A lower bound worked in full for HAlNH, (4e, 4o)

The model geometry is linear, with these bond lengths in Å: Al–N 1.62; N–H1 1.00; Al–H2 1.56. H is the Coulomb Hamiltonian of 4 electrons in the 4 natural orbitals of a ¹A₁ CASSCF/cc-pVDZ solution, with 9 inner orbitals (7 a₁, 1 b₁, 1 b₂) kept full.

Orbitals (C2v labels; main atomic weights):
1 (b₁), 2 (b₂): π(Al–N); N 2p 75%, Al 3p 24%
3 (b₁), 4 (b₂): π*(Al–N); Al 3p 62%, N 2p 25%, non-valence 13%

With E_pq = Σ_σ a†_pσ a_qσ, and leaving out the constant energy of the nuclei and inner orbitals, H = Σ h_pq E_pq + ½ Σ (pq|rs)(E_pq E_rs − δ_qr E_ps). The integrals below, rounded to whole millihartrees (mEh), define this finite model, whose lower bounds say nothing about the continuum. Those not related to them by permutation symmetry are zero.
h₁₁ = −1725, h₂₂ = −1725, h₃₃ = −1180, h₄₄ = −1180, h₁₃ = 405, h₂₄ = −405
(11|11) = 499, (22|22) = 499, (33|33) = 419, (44|44) = 419, (11|22) = 454, (11|33) = 438, (11|44) = 405, (22|33) = 405, (22|44) = 438, (33|44) = 384
(12|12) = 22, (13|13) = 132, (14|14) = 12, (23|23) = 12, (24|24) = 132, (34|34) = 18
(11|13) = −147, (11|24) = 131, (12|14) = 8, (12|23) = −8, (12|34) = −17, (13|22) = −131, (13|24) = −108, (13|33) = −115, (13|44) = −105, (14|23) = −12, (14|34) = −5, (22|24) = 147, (23|34) = 5, (24|33) = 105, (24|44) = 115

Enclose its lowest singlet energy E by a trial state and a certificate short enough to check.

Energy bounds are rounded outwards (lower ones down, upper ones up), and floors on eigenvalues and the certificate's constant are rounded down. Gaps come from the printed energies.

The determinant Φ with occupations |2200⟩ has E₀ = 2h₁₁ + 2h₂₂ + (11|11) + (22|22) + 4(11|22) − 2(12|12) = −4130. These orthogonal functions have its spin:
E₃₁E₄₂Φ, with squared norm 4 and coupling to Φ 4(13|24) − 2(14|23) = −408
E₃₁²Φ/2, with coupling to Φ (13|13) = 132, lies −2h₁₁ + 2h₃₃ − (11|11) + (33|33) − 4(11|22) + 4(22|33) + 2(12|12) − 2(23|23) = 834 above it
E₄₂²Φ/2, with coupling to Φ (24|24) = 132
E₃₁²E₄₂²Φ/4, with coupling to Φ 0
On Φ and these, H − E₀ has the lower triangle [0; −408, 4304; 132, −398, 834; 132, −398, 0, 834; 0, −408, 132, 132, 1748]. The coefficients 1, 0.07, −0.12, −0.12, 0.03 give E ≤ −4130 − 64.0396/1.0493 ≤ −4191.03. Full CI, which is numerically exact, gives E ≤ −4192.774, so the correlation energy E₀ − E is 62.774 mEh.

On 4 electrons, H is a sum over pairs of K = (h + h′)/3 + v, where h and h′ act on the pair's two electrons and v is their repulsion. A singlet has on average 3 singlet and 3 triplet pairs. Each costs at least K's lowest eigenvalue for its spin (the D condition). The normalized pair 11 has 2×(−1725)/3 + 499 = −651.0, and 12 has (−1725 − 1725)/3 + 454 ± 22. Here are K's blocks, as rounded lower triangles, each with a floor on its eigenvalues that was proved by exact elimination.
Singlet 11, 13, 22, 24, 33, 44: [−651.0; −17.0, −398.3; 22.0, −11.3, −651.0; 11.3, −29.0, 17.0, −398.3; 132.0, 28.3, 12.0, 7.1, −367.7; 12.0, −7.1, 132.0, −28.3, 18.0, −367.7] ≥ −717.6
Singlet 12, 14, 23, 34: [−674.0; 4.0, −551.3; −4.0, −125.0, −551.3; −120.0, 25.0, −25.0, −384.7] ≥ −718.4
Triplet 12, 14, 23, 34: [−718.0; −12.0, −575.3; −12.0, 91.0, −575.3; −96.0, 35.0, 35.0, −420.7] ≥ −746.4
Triplet 13, 24: [−662.3; −5.0, −662.3] ≥ −667.4
So E ≥ −3×718.4 − 3×746.4 = −4394.4, a gap of 321% of the correlation energy.

Holes give the Q condition. The full shell has the Fock elements F₁₁ = −1725 + 499 + 2×454 − 22 + 2×438 − 132 + 2×405 − 12 = 1202, F₂₂ = −1725 + 499 + 2×454 − 22 + 2×405 − 12 + 2×438 − 132 = 1202, F₃₃ = −1180 + 419 + 2×438 − 132 + 2×405 − 12 + 2×384 − 18 = 1531, F₄₄ = −1180 + 419 + 2×405 − 12 + 2×438 − 132 + 2×384 − 18 = 1531, F₁₃ = −316 and F₂₄ = 316, and the energy tr(h + F) = −344. Its 4 holes have −F for h and the same repulsion, and form 3 singlet and 3 triplet pairs.
Singlet 11, 13, 22, 24, 33, 44: [−302.3; −58.9, −341.0; 22.0, −11.3, −302.3; 11.3, −29.0, 58.9, −341.0; 132.0, −13.7, 12.0, 7.1, −601.7; 12.0, −7.1, 132.0, 13.7, 18.0, −601.7] ≥ −662.7
Singlet 12, 14, 23, 34: [−325.3; 33.7, −494.0; −33.7, −125.0, −494.0; −120.0, −4.7, 4.7, −618.7] ≥ −661.9
Triplet 12, 14, 23, 34: [−369.3; 17.7, −518.0; 17.7, 91.0, −518.0; −96.0, 5.3, 5.3, −654.7] ≥ −684.9
Triplet 13, 24: [−605.0; −5.0, −605.0] ≥ −610.0
So E ≥ −344 − 3×662.7 − 3×684.9 = −4386.8, a gap of 309%.

Subtracting squares first does better. Let γ_pq = ⟨E_pq⟩ and Γ_pq,rs = Σ_στ ⟨a†_pσ a†_qτ a_sτ a_rσ⟩ = Γ_qp,sr = Γ_rs,pq in a real state, so that ⟨H⟩ = Σ h_pq γ_pq + ½ Σ (pr|qs) Γ_pq,rs. ‖B‖² is ⟨B†B⟩ summed over any spin components, and P†_pq = a†_p↑a†_q↓ + a†_q↑a†_p↓ (one term if p = q).
s₁ = ‖E₂₄ − 0.56E₁₃ − 0.24E₃₁ + 0.21E₄₂‖² = 0.0576γ₁₁ + 0.0441γ₂₂ + 0.3136γ₃₃ + γ₄₄ + 0.3712Γ₁₃,₃₁ + 1.0441Γ₂₄,₄₂ + 0.2688Γ₁₁,₃₃ − 0.7152Γ₁₂,₃₄ − 1.2208Γ₁₄,₃₂ + 0.42Γ₂₂,₄₄
s₂ = ‖P†₁₁ + 0.34P†₂₂ + 0.18P†₃₃ + 0.06P†₄₄‖² = 1.1516 − γ₁₁ − 0.1156γ₂₂ − 0.0324γ₃₃ − 0.0036γ₄₄ + 0.5Γ₁₁,₁₁ + 0.0578Γ₂₂,₂₂ + 0.0162Γ₃₃,₃₃ + 0.0018Γ₄₄,₄₄ + 0.34Γ₁₁,₂₂ + 0.18Γ₁₁,₃₃ + 0.06Γ₁₁,₄₄ + 0.0612Γ₂₂,₃₃ + 0.0204Γ₂₂,₄₄ + 0.0108Γ₃₃,₄₄
s₃ = ‖P†₁₂ + 0.26P†₂₃ + 0.15P†₁₄ − 0.12P†₃₄‖² = 2.209 − 1.0225γ₁₁ − 1.0676γ₂₂ − 0.082γ₃₃ − 0.0369γ₄₄ − 0.484γ₁₃ − 0.2376γ₂₄ + Γ₁₂,₁₂ + Γ₁₂,₂₁ + 0.0225Γ₁₄,₁₄ + 0.0225Γ₁₄,₄₁ + 0.0676Γ₂₃,₂₃ + 0.0676Γ₂₃,₃₂ + 0.0144Γ₃₄,₃₄ + 0.0144Γ₃₄,₄₃ + 0.3Γ₁₂,₁₄ + 0.52Γ₁₂,₂₃ + 0.52Γ₁₂,₃₂ − 0.24Γ₁₂,₃₄ + 0.3Γ₁₂,₄₁ − 0.24Γ₁₂,₄₃ + 0.078Γ₁₄,₂₃ + 0.078Γ₁₄,₃₂ − 0.036Γ₁₄,₃₄ − 0.036Γ₁₄,₄₃ − 0.0624Γ₂₃,₃₄ − 0.0624Γ₂₃,₄₃
s₄ = ‖P†₂₂ + 0.23P†₂₄ + 0.11P†₄₄‖² = 1.1179 − 1.0529γ₂₂ − 0.065γ₄₄ − 0.5106γ₂₄ + 0.5Γ₂₂,₂₂ + 0.0529Γ₂₄,₂₄ + 0.0529Γ₂₄,₄₂ + 0.00605Γ₄₄,₄₄ + 0.46Γ₂₂,₂₄ + 0.11Γ₂₂,₄₄ + 0.0506Γ₂₄,₄₄
s₅ = ‖E₁₄ − 0.24E₂₃ + 0.16E₂₁ + 0.15E₄₃‖² = 0.0256γ₁₁ + 0.0801γ₃₃ + γ₄₄ − 0.0768γ₁₃ + 0.0256Γ₁₂,₂₁ + Γ₁₄,₄₁ + 0.0576Γ₂₃,₃₂ + 0.0225Γ₃₄,₄₃ + 0.32Γ₁₁,₂₄ − 0.0768Γ₁₂,₂₃ − 0.48Γ₁₃,₄₂ + 0.3Γ₁₃,₄₄ + 0.048Γ₁₄,₂₃ − 0.072Γ₂₃,₃₄
s₆ = ‖P†₂₂ − 0.35P†₁₁ + 0.12P†₄₄ + 0.01P†₃₃‖² = 1.137 − 0.1225γ₁₁ − γ₂₂ − 0.0001γ₃₃ − 0.0144γ₄₄ + 0.06125Γ₁₁,₁₁ + 0.5Γ₂₂,₂₂ + 0.00005Γ₃₃,₃₃ + 0.0072Γ₄₄,₄₄ − 0.35Γ₁₁,₂₂ − 0.0035Γ₁₁,₃₃ − 0.042Γ₁₁,₄₄ + 0.01Γ₂₂,₃₃ + 0.12Γ₂₂,₄₄ + 0.0012Γ₃₃,₄₄
s₇ = ‖E₂₃ + 0.96E₄₃ − 0.64E₂₁ + 0.2E₁₄‖² = 0.4096γ₁₁ + 1.9216γ₃₃ + 0.04γ₄₄ − 1.28γ₁₃ + 0.4096Γ₁₂,₂₁ + 0.04Γ₁₄,₄₁ + Γ₂₃,₃₂ + 0.9216Γ₃₄,₄₃ − 0.256Γ₁₁,₂₄ − 1.28Γ₁₂,₂₃ + 0.4Γ₁₃,₄₂ + 0.384Γ₁₃,₄₄ − 1.2288Γ₁₄,₂₃ + 1.92Γ₂₃,₃₄
s₈ = ‖E₁₃ + 0.31E₄₄ − 0.16E₄₂ + 0.15E₃₁‖² = 0.0225γ₁₁ + 0.0256γ₂₂ + γ₃₃ + 0.0961γ₄₄ − 0.0992γ₂₄ + 1.0225Γ₁₃,₃₁ + 0.0256Γ₂₄,₄₂ + 0.0961Γ₄₄,₄₄ + 0.3Γ₁₁,₃₃ − 0.32Γ₁₂,₃₄ − 0.048Γ₁₄,₃₂ + 0.713Γ₁₄,₃₄ − 0.0992Γ₂₄,₄₄
s₉ = ‖P†₁₄ + 0.4P†₂₃ − 0.25P†₁₂ + 0.04P†₃₄‖² = 2.4482 − 1.0625γ₁₁ − 0.2225γ₂₂ − 0.1616γ₃₃ − 1.0016γ₄₄ + 0.12γ₁₃ + 0.468γ₂₄ + 0.0625Γ₁₂,₁₂ + 0.0625Γ₁₂,₂₁ + Γ₁₄,₁₄ + Γ₁₄,₄₁ + 0.16Γ₂₃,₂₃ + 0.16Γ₂₃,₃₂ + 0.0016Γ₃₄,₃₄ + 0.0016Γ₃₄,₄₃ − 0.5Γ₁₂,₁₄ − 0.2Γ₁₂,₂₃ − 0.2Γ₁₂,₃₂ − 0.02Γ₁₂,₃₄ − 0.5Γ₁₂,₄₁ − 0.02Γ₁₂,₄₃ + 0.8Γ₁₄,₂₃ + 0.8Γ₁₄,₃₂ + 0.08Γ₁₄,₃₄ + 0.08Γ₁₄,₄₃ + 0.032Γ₂₃,₃₄ + 0.032Γ₂₃,₄₃

In ⟨H⟩ − 218s₁ − 125.4s₂ − 59s₃ − 96.7s₄ − 66s₅ − 64.5s₆ − 34s₇ − 110s₈ − 2s₉, these coefficients change:
constant: −1.1516×125.4 − 2.209×59 − 1.1179×96.7 − 1.137×64.5 − 2.4482×2 ≥ −461.08
γ₁₁: −1725 − 0.0576×218 + 125.4 + 1.0225×59 − 0.0256×66 + 0.1225×64.5 − 0.4096×34 − 0.0225×110 + 1.0625×2 ≈ −1559.89
γ₂₂: −1725 − 0.0441×218 + 0.1156×125.4 + 1.0676×59 + 1.0529×96.7 + 64.5 − 0.0256×110 + 0.2225×2 ≈ −1493.18
γ₃₃: −1180 − 0.3136×218 + 0.0324×125.4 + 0.082×59 − 0.0801×66 + 0.0001×64.5 − 1.9216×34 − 110 + 0.1616×2 ≈ −1419.76
γ₄₄: −1180 − 218 + 0.0036×125.4 + 0.0369×59 + 0.065×96.7 − 66 + 0.0144×64.5 − 0.04×34 − 0.0961×110 + 1.0016×2 ≈ −1464.08
γ₁₃: 810 + 0.484×59 + 0.0768×66 + 1.28×34 − 0.12×2 ≈ 886.9
γ₂₄: −810 + 0.2376×59 + 0.5106×96.7 + 0.0992×110 − 0.468×2 ≈ −736.63
Γ₁₁,₁₁: 249.5 − 0.5×125.4 − 0.06125×64.5 ≈ 182.85
Γ₁₂,₁₂: 454 − 59 − 0.0625×2 ≈ 394.88
Γ₁₂,₂₁: 22 − 59 − 0.0256×66 − 0.4096×34 − 0.0625×2 ≈ −52.74
Γ₁₃,₃₁: 132 − 0.3712×218 − 1.0225×110 ≈ −61.4
Γ₁₄,₁₄: 405 − 0.0225×59 − 2 ≈ 401.67
Γ₁₄,₄₁: 12 − 0.0225×59 − 66 − 0.04×34 − 2 ≈ −58.69
Γ₂₂,₂₂: 249.5 − 0.0578×125.4 − 0.5×96.7 − 0.5×64.5 ≈ 161.65
Γ₂₃,₂₃: 405 − 0.0676×59 − 0.16×2 ≈ 400.69
Γ₂₃,₃₂: 12 − 0.0676×59 − 0.0576×66 − 34 − 0.16×2 = −30.11
Γ₂₄,₂₄: 438 − 0.0529×96.7 ≈ 432.88
Γ₂₄,₄₂: 132 − 1.0441×218 − 0.0529×96.7 − 0.0256×110 ≈ −103.55
Γ₃₃,₃₃: 209.5 − 0.0162×125.4 − 0.00005×64.5 ≈ 207.47
Γ₃₄,₃₄: 384 − 0.0144×59 − 0.0016×2 ≈ 383.15
Γ₃₄,₄₃: 18 − 0.0144×59 − 0.0225×66 − 0.9216×34 − 0.0016×2 ≈ −15.67
Γ₄₄,₄₄: 209.5 − 0.0018×125.4 − 0.00605×96.7 − 0.0072×64.5 − 0.0961×110 ≈ 197.65
Γ₁₁,₂₂: 22 − 0.34×125.4 + 0.35×64.5 ≈ 1.94
Γ₁₁,₂₄: 16 − 0.32×66 + 0.256×34 ≈ 3.58
Γ₁₁,₃₃: 132 − 0.2688×218 − 0.18×125.4 + 0.0035×64.5 − 0.3×110 ≈ 18.06
Γ₁₁,₄₄: 12 − 0.06×125.4 + 0.042×64.5 ≈ 7.19
Γ₁₂,₁₄: 262 − 0.3×59 + 0.5×2 = 245.3
Γ₁₂,₂₃: −16 − 0.52×59 + 0.0768×66 + 1.28×34 + 0.2×2 ≈ 2.31
Γ₁₂,₃₂: −262 − 0.52×59 + 0.2×2 = −292.28
Γ₁₂,₃₄: −216 + 0.7152×218 + 0.24×59 + 0.32×110 + 0.02×2 ≈ −10.69
Γ₁₂,₄₁: 16 − 0.3×59 + 0.5×2 = −0.7
Γ₁₂,₄₃: −24 + 0.24×59 + 0.02×2 = −9.8
Γ₁₃,₄₂: −24 + 0.48×66 − 0.4×34 = −5.92
Γ₁₃,₄₄: −10 − 0.3×66 − 0.384×34 ≈ −42.86
Γ₁₄,₂₃: −34 − 0.078×59 − 0.048×66 + 1.2288×34 − 0.8×2 ≈ −1.59
Γ₁₄,₃₂: −216 + 1.2208×218 − 0.078×59 + 0.048×110 − 0.8×2 ≈ 49.21
Γ₁₄,₃₄: −210 + 0.036×59 − 0.713×110 − 0.08×2 ≈ −286.47
Γ₁₄,₄₃: −10 + 0.036×59 − 0.08×2 ≈ −8.04
Γ₂₂,₂₄: 294 − 0.46×96.7 ≈ 249.52
Γ₂₂,₃₃: 12 − 0.0612×125.4 − 0.01×64.5 ≈ 3.68
Γ₂₂,₄₄: 132 − 0.42×218 − 0.0204×125.4 − 0.11×96.7 − 0.12×64.5 ≈ 19.5
Γ₂₃,₃₄: 10 + 0.0624×59 + 0.072×66 − 1.92×34 − 0.032×2 ≈ −46.91
Γ₂₃,₄₃: 210 + 0.0624×59 − 0.032×2 ≈ 213.62
Γ₂₄,₄₄: 230 − 0.0506×96.7 + 0.0992×110 ≈ 236.02
Γ₃₃,₄₄: 18 − 0.0108×125.4 − 0.0012×64.5 ≈ 16.57
Sharing each, unrounded, among its equal moments gives new integrals, and a new K.
Singlet 11, 13, 22, 24, 33, 44: [−674.23; 1.16, −616.61; 1.94, −11.31, −672.15; 2.53, −19.96, 2.81, −656.42; 18.06, 46.41, 3.68, 7.07, −531.57; 7.19, −30.30, 19.50, −6.73, 16.57, −580.75] ≥ −677.00
Singlet 12, 14, 23, 34: [−675.56; −0.47, −665.01; 2.83, 23.81, −600.40; −10.24, 0.57, −39.42, −593.81] ≥ −677.00
Triplet 12, 14, 23, 34: [−570.08; 0.23, −547.63; −0.52, −25.40, −540.18; −0.44, 8.60, −7.49, −562.46] ≥ −570.15
Triplet 13, 24: [−493.82; −14.04, −449.33] ≥ −497.89
So E ≥ −461.08 − 3×677.00 − 3×570.15 = −4202.53, a gap of 16%, and with the short trial state −4202.53 ≤ E ≤ −4191.03.

What each square buys, with the weights optimized afresh each time:
square | E ≥ with those up to it | E ≥ with all but it
s₁ | −4281.5 | −4352.8
s₂ | −4270.5 | −4249.7
s₃ | −4261.2 | −4245.3
s₄ | −4228.8 | −4228.7
s₅ | −4226.9 | −4213.2
s₆ | −4225.7 | −4217.2
s₇ | −4223.8 | −4225.6
s₈ | −4202.8 | −4223.8
s₉ | −4202.4 | −4202.8

A semidefinite program over all squares of aa, a†a† and a†a (DQG) certifies −4194.611 (a gap of 2.9%, in 0.06 s). Adding T1 and T2′, the sums of two squares of cubic operators whose three-electron terms cancel, gives −4193.319 (a gap of 0.87%, in 0.2 s).